Counting the bound states of a sech-type well in two-dimensional hyperbolic space

(a) A particle in two-dimensional hyperbolic space of curvature −1 has H = −∇² + V with V = −sech⁴r − 4 sech⁶r (ħ²/2m = 1), where r is the distance from a fixed point. How many levels E₀ < E₁ < … lie below the continuum among radial states? Also enclose the highest of them.
(b) As in (a), with V = −2 sech⁴r − 4 sech⁶r.
(c) As in (a), with V = −4 sech⁴r − 4 sech⁶r.

Bounds are rounded outwards (lower ones down, upper ones up). Gaps and percentages come from the rounded numbers as printed.

(a) All levels below are those among radial states. Here ∇²ψ = ψ″ + ψ′ coth r, with weight sinh r. Put y = sech²r ∈ (0, 1], so that y′ = −2y tanh r, tanh²r = 1 − y and V = −y² − 4y³. The continuum starts at 1/4, which is also the min–max value of any level that doesn't exist.

The Pöschl–Teller potential V₀ = −6y has levels eₙ = 1/4 − (3/2 − 2n)² for n < 3/4, and a continuum from 1/4. Since
  V − V₀ = 6y − y² − 4y³ = y(1 − y)(5 + 4y) + y ≥ 0
min–max gives E₁ ≥ 1/4. So there is at most one level among radial states.

Take ψ = (1 + y)φ with φ = (sech r)^(11/10), so that ψ′/φ = (−11/10 − 31y/10) tanh r. Averaging over the normalized φ², ⟨yⁿ⁺¹⟩/⟨yⁿ⟩ = (5n + 3)/(5n + 8), so ⟨y⟩ = 3/8, ⟨y²⟩ = 3/13, ⟨y³⟩ = 1/6, ⟨y⁴⟩ = 3/23 and ⟨y⁵⟩ = 3/28. Then
  norm = ⟨1 + 2y + y²⟩ = 1 + 3/4 + 3/13 = 103/52
  kinetic = ⟨121/100 + 561y/100 + 279y²/100 − 961y³/100⟩ = 121/100 + 1683/800 + 837/1300 − 961/600 = 14701/6240
  potential = ⟨−y² − 6y³ − 9y⁴ − 4y⁵⟩ = −3/13 − 1 − 27/23 − 3/7 = −5930/2093
and E₀ ≤ (14701/6240 − 5930/2093)/(103/52) < −0.2409. That is below 1/4, so the count among radial states is exactly one.

For real W(r), integrating ‖ψ′ + Wψ‖² by parts gives H = A†A + U, with A = d/dr + W and U = V + div W − W², where div W = W′ + W coth r. As A†A ≥ 0, E₀ ≥ inf U, and a number lies under U if the difference can be written with no negative term. With W = (a + by) tanh r, U = a − a² + (a² − 2ab + a − b)y + (2ab − b² + 3b − 1)y² + (b² − 4)y³, and inf U is largest near a = 1.06 and b = 1.28. For W = (1 + 4y/3) tanh r,
  div W = 1 − y/3 + 4y² and W² = 1 + 5y/3 − 8y²/9 − 16y³/9
  U = −2y + 35y²/9 − 20y³/9
  U + 1/3 = 1/3 − 2y + 35y²/9 − 20y³/9 = (1 − y)[(20/9)(y − 3/8)² + 1/48] ≥ 0
so E₀ ≥ −1/3 > −0.3334.

So −0.3334 ≤ E₀ ≤ −0.2409, a gap of 19% of its binding energy (0.494). Numerically (uncertified) E₀ ≈ −0.24353. On the same scale the lower bound misses it by 18%, and the upper by 0.53%.

(b) Put y = sech²r ∈ (0, 1], so that y′ = −2y tanh r, tanh²r = 1 − y and V = −2y² − 4y³.

The Pöschl–Teller potential V₀ = −6y has levels eₙ = 1/4 − (3/2 − 2n)² for n < 3/4, and a continuum from 1/4. Since
  V − V₀ = 6y − 2y² − 4y³ = y(1 − y)(6 + 4y) ≥ 0
min–max gives E₁ ≥ 1/4. So there is at most one level among radial states.

Take ψ = (1 + 3y/4)φ with φ = (sech r)^(3/2), so that ψ′/φ = (−3/2 − 21y/8) tanh r. Averaging over the normalized φ², ⟨yⁿ⁺¹⟩/⟨yⁿ⟩ = (n + 1)/(n + 2), so ⟨y⟩ = 1/2, ⟨y²⟩ = 1/3, ⟨y³⟩ = 1/4, ⟨y⁴⟩ = 1/5 and ⟨y⁵⟩ = 1/6. Then
  norm = ⟨1 + 3y/2 + 9y²/16⟩ = 1 + 3/4 + 3/16 = 31/16
  kinetic = ⟨9/4 + 45y/8 − 63y²/64 − 441y³/64⟩ = 9/4 + 45/16 − 21/64 − 441/256 = 771/256
  potential = ⟨−2y² − 7y³ − 57y⁴/8 − 9y⁵/4⟩ = −2/3 − 7/4 − 57/40 − 3/8 = −253/60
and E₀ ≤ (771/256 − 253/60)/(31/16) = −4627/7440 < −0.6219. That is below 1/4, so the count among radial states is exactly one.

With W = (a + by) tanh r, U = a − a² + (a² − 2ab + a − b)y + (2ab − b² + 3b − 2)y² + (b² − 4)y³, and inf U is largest near a = 1.28 and b = 1.38. For W = (5/4 + 17y/12) tanh r,
  div W = 5/4 − y/6 + 17y²/4 and W² = 25/16 + 95y/48 − 221y²/144 − 289y³/144
  U = −5/16 − 103y/48 + 545y²/144 − 287y³/144
  U + 34/49 = (y − 3/7)²(299/144 − 287y/144) ≥ 0
so E₀ ≥ −34/49 > −0.6939.

So −0.6939 ≤ E₀ ≤ −0.6219, a gap of 8.2% of its binding energy (0.877). Numerically (uncertified) E₀ ≈ −0.62669. On the same scale the lower bound misses it by 7.7%, and the upper by 0.55%.

(c) Put y = sech²r ∈ (0, 1], so that y′ = −2y tanh r, tanh²r = 1 − y and V = −4y² − 4y³.

The Pöschl–Teller potential V₀ = −35y/4 has levels eₙ = 1/4 − (2 − 2n)² for n < 1, and a continuum from 1/4. Since
  V − V₀ = 35y/4 − 4y² − 4y³ = y(1 − y)(8 + 4y) + 3y/4 ≥ 0
min–max gives E₁ ≥ 1/4. So there is at most one level among radial states.

The state ψ = (sech r)^a has ⟨yⁿ⁺¹⟩/⟨yⁿ⟩ = (2a + 2n − 1)/(2a + 2n + 1), and kinetic energy 2a²/(2a + 1). So ⟨H⟩ = 2a²/(2a + 1) − 4(2a − 1)/(2a + 3) − 4(2a − 1)/(2a + 5), which has a minimum near a = 2.52, and a = 5/2 gives E₀ ≤ 25/12 − 2 − 8/5 = −91/60 < −1.516. That is below 1/4, so the count among radial states is exactly one.

With W = (a + by) tanh r, U = a − a² + (a² − 2ab + a − b)y + (2ab − b² + 3b − 4)y² + (b² − 4)y³, and inf U is largest near a = 1.69 and b = 1.52. For W = (169/100 + 38y/25) tanh r,
  div W = 169/100 + 17y/100 + 114y²/25 and W² = 28561/10000 + 4563y/2000 − 1767y²/625 − 1444y³/625
  U = −11661/10000 − 4223y/2000 + 2117y²/625 − 1056y³/625
  U + 3181/2000 = (y − 1/2)²(1061/625 − 1056y/625) + 17y/2000 ≥ 0
so E₀ ≥ −3181/2000 > −1.591.

So −1.591 ≤ E₀ ≤ −1.516, a gap of 4.2% of its binding energy (1.80). Numerically (uncertified) E₀ ≈ −1.5491. On the same scale the lower bound misses it by 2.3%, and the upper by 1.8%.